A one-dimensional cluster A₃B₃ with contact forces

The real line holds three bosons A of mass 1 and three bosons B of mass 1. H = Σpᵢ²/2mᵢ + Σgᵢⱼδ(xᵢ − xⱼ) over 15 pairs (ħ = 1), where g(AA) = 1, g(AB) = −2 and g(BB) = −1. Is A₃B₃ stable, and where is the bottom E of its spectrum?

Decimal bounds, including those on the margin of stability, are rounded outwards (lower ones down, upper ones up). Percentages come from the printed bounds.

A pair of reduced mass μ has the cusp exp(−κ|x|), with κ = −μg: κ(AA) = −1 × 1/2 = −1/2, κ(AB) = 2 × 1/2 = 1 and κ(BB) = 1 × 1/2 = 1/2. So AB is bound at −½ × 1 × 2 = −1 and B₂ is bound at −½ × 1/2 × 1 = −1/4.

Hall–Post: the internal kinetic energy is the sum of the pairs' relative ones with weights (mᵢ + mⱼ)/6, and each weight divides that pair's energy. Dropping the AA repulsion leaves E ≥ −9 × 1/(1/3) − 3 × (1/4)/(1/3) = −117/4 = −29.2500.

Barta: E is at least the least Hψ/ψ of any positive ψ. The product ψ of the 15 cusps cancels every δ, and decays in each gap at the rate a = Σκ of the pairs spanning it. With vᵢ = −∂ᵢ ln ψ/mᵢ, the ten orderings up to reflection have
ordering | a | v | Hψ/ψ = −Σ½mv² | probability
AAABBB | 2, 5, 9, 7, 4 | −2, −3, −4, 2, 3, 4 | −29 | 0.0300
AABABB | 2, 5, 5, 7, 4 | −2, −3, 0, −2, 3, 4 | −21 | 0.0540
AABBAB | 2, 5, 5, 4, 4 | −2, −3, 0, 1, 0, 4 | −15 | 0.0945
AABBBA | 2, 5, 5, 4, 2 | −2, −3, 0, 1, 2, 2 | −11 | 0.1889
ABAABB | 2, 4, 5, 7, 4 | −2, −2, −1, −2, 3, 4 | −19 | 0.0675
ABABAB | 2, 4, 5, 4, 4 | −2, −2, −1, 1, 0, 4 | −13 | 0.1181
ABABBA | 2, 4, 5, 4, 2 | −2, −2, −1, 1, 2, 2 | −9 | 0.2362
ABBAAB | 2, 4, 5, 4, 4 | −2, −2, −1, 1, 0, 4 | −13 | 0.1181
BAAABB | 4, 4, 5, 7, 4 | −4, 0, −1, −2, 3, 4 | −23 | 0.0337
BAABAB | 4, 4, 5, 4, 4 | −4, 0, −1, 1, 0, 4 | −17 | 0.0590
The least value, in AAABBB, proves E ≥ −29. The probabilities go as 1/Πa, and averaging with their unrounded values gives E ≤ −73391/5335 ≤ −13.7565.

The v need not be a gradient. Squaring ∂ᵢ + mᵢvᵢ proves E ≥ −max Σ½mv² whenever the separation speeds of two neighbours, before and after their exchange, add up to at least −2g: −2 for AA, 4 for AB and 2 for BB. The optimum rounds to this, with v reversed and negated in mirror images.
ordering | v | Σ½mv²
AAABBB | −1.07, −2.07, −3.07, 1.07, 2.07, 3.07 | 14.8547
AABABB | −1.77, −2.77, −0.61, −0.75, 2.46, 3.46 | 14.8818
AABBAB | −2.05, −3.05, −0.48, 0.52, 1.31, 3.75 | 14.8922
AABBBA | −2.23, −3.23, −0.28, 0.72, 1.72, 3.28 | 14.8597
ABAABB | −2.49, −2.03, −0.19, −1.19, 2.45, 3.45 | 14.8391
ABABAB | −2.83, −2.16, −0.73, 0.75, 1.11, 3.84 | 14.8738
ABABBA | −3.01, −2.09, −1.04, 0.96, 1.96, 3.23 | 14.85295
ABBAAB | −2.96, −1.93, −0.93, 1.59, 0.59, 3.67 | 14.84825
BAAABB | −3.27, 0.27, −0.73, −1.73, 2.23, 3.23 | 14.8487
BAABAB | −3.62, −0.29, −1.29, 0.71, 0.75, 3.72 | 14.8788
In ABABBA, for instance, AB has 0.92 + 3.08 = 4 with BAABBA, BA has 1.05 + 2.95 = 4 with AABBBA, AB has 2 + 2 = 4 with ABBABA, BB has 2 × 1 = 2 and BA has 1.27 + 2.73 = 4 with ABABAB. Hence E ≥ −14.8922.

For an upper bound, let the rate in a gap depend freely on the two groups that it separates: a = 2.6 for A–A₂B₃, 3.7 for B–A₃B₂, 5.3 for A₂–AB₃, 4.5 for AB–A₂B₂, 6.4 for B₂–A₃B, 8 for A₃–B₃ and 5.4 for A₂B–AB₂.
ordering | probability | v | Σ½mv² | contacts Σga
AAABBB | 0.0481 | −2.6, −2.7, −2.7, 1.6, 2.7, 3.7 | 22.44 | 2.6 + 5.3 − 16 − 6.4 − 3.7 = −18.2
AABABB | 0.0712 | −2.6, −2.7, −0.1, −1, 2.7, 3.7 | 18.02 | 2.6 − 10.6 − 10.8 − 12.8 − 3.7 = −35.3
AABBAB | 0.1013 | −2.6, −2.7, −0.1, 0.9, 0.8, 3.7 | 14.60 | 2.6 − 10.6 − 5.4 − 9 − 7.4 = −29.8
AABBBA | 0.1442 | −2.6, −2.7, −0.1, 0.9, 1.9, 2.6 | 12.62 | 2.6 − 10.6 − 5.4 − 4.5 − 5.2 = −23.1
ABAABB | 0.0839 | −2.6, −1.9, −0.9, −1, 2.7, 3.7 | 16.58 | −5.2 − 9 + 5.4 − 12.8 − 3.7 = −25.3
ABABAB | 0.1193 | −2.6, −1.9, −0.9, 0.9, 0.8, 3.7 | 13.16 | −5.2 − 9 − 10.8 − 9 − 7.4 = −41.4
ABABBA | 0.1698 | −2.6, −1.9, −0.9, 0.9, 1.9, 2.6 | 11.18 | −5.2 − 9 − 10.8 − 4.5 − 5.2 = −34.7
ABBAAB | 0.1193 | −2.6, −1.9, −0.9, 0.9, 0.8, 3.7 | 13.16 | −5.2 − 4.5 − 10.8 + 4.5 − 7.4 = −23.4
BAAABB | 0.0590 | −3.7, −0.8, −0.9, −1, 2.7, 3.7 | 18.56 | −7.4 + 4.5 + 5.4 − 12.8 − 3.7 = −14
BAABAB | 0.0839 | −3.7, −0.8, −0.9, 0.9, 0.8, 3.7 | 15.14 | −7.4 + 4.5 − 10.8 − 9 − 7.4 = −30.1
The unrounded entries give E ≤ −14.3810, and sums of 3, 8 and 24 such functions, which lack in–out correlation between identical particles, give −14.4262, −14.4555 and −14.4765 (1.3 s).

Against E ≤ −14.4765, relative gaps are 102% for Hall–Post, 100% for Barta and 2.7% for the unrounded v, whose bound is −14.8633 (40 ms). Dropping the AA repulsion lowers that to −18.162. Uncertified, the optimum's multipliers (and the trial state) give probability 0.131 (0.164) to ABABBA, 0.123 (0.139) to AABBBA and 0.108 (0.119) to ABBAAB, the trial state's three likeliest orderings, while ⟨δ⟩ is 0.90 (1.01) for AA, 1.54 (1.52) for AB and 1.54 (1.53) for BB.

The same bound on the fragments gives thresholds of at least −10.6154 for A + A₂B₃, at least −7.2336 for B + A₃B₂, at least −6.2593 for AB + A₂B₂, at least −5.8600 for A₂ + AB₃, at least −4.6747 for A₂B + AB₂, at least −2.6721 for B₂ + A₃B and −1 for A₃ + B₃. So A₃B₃ is stable, by at least 3.8611, or about 27% of |E|.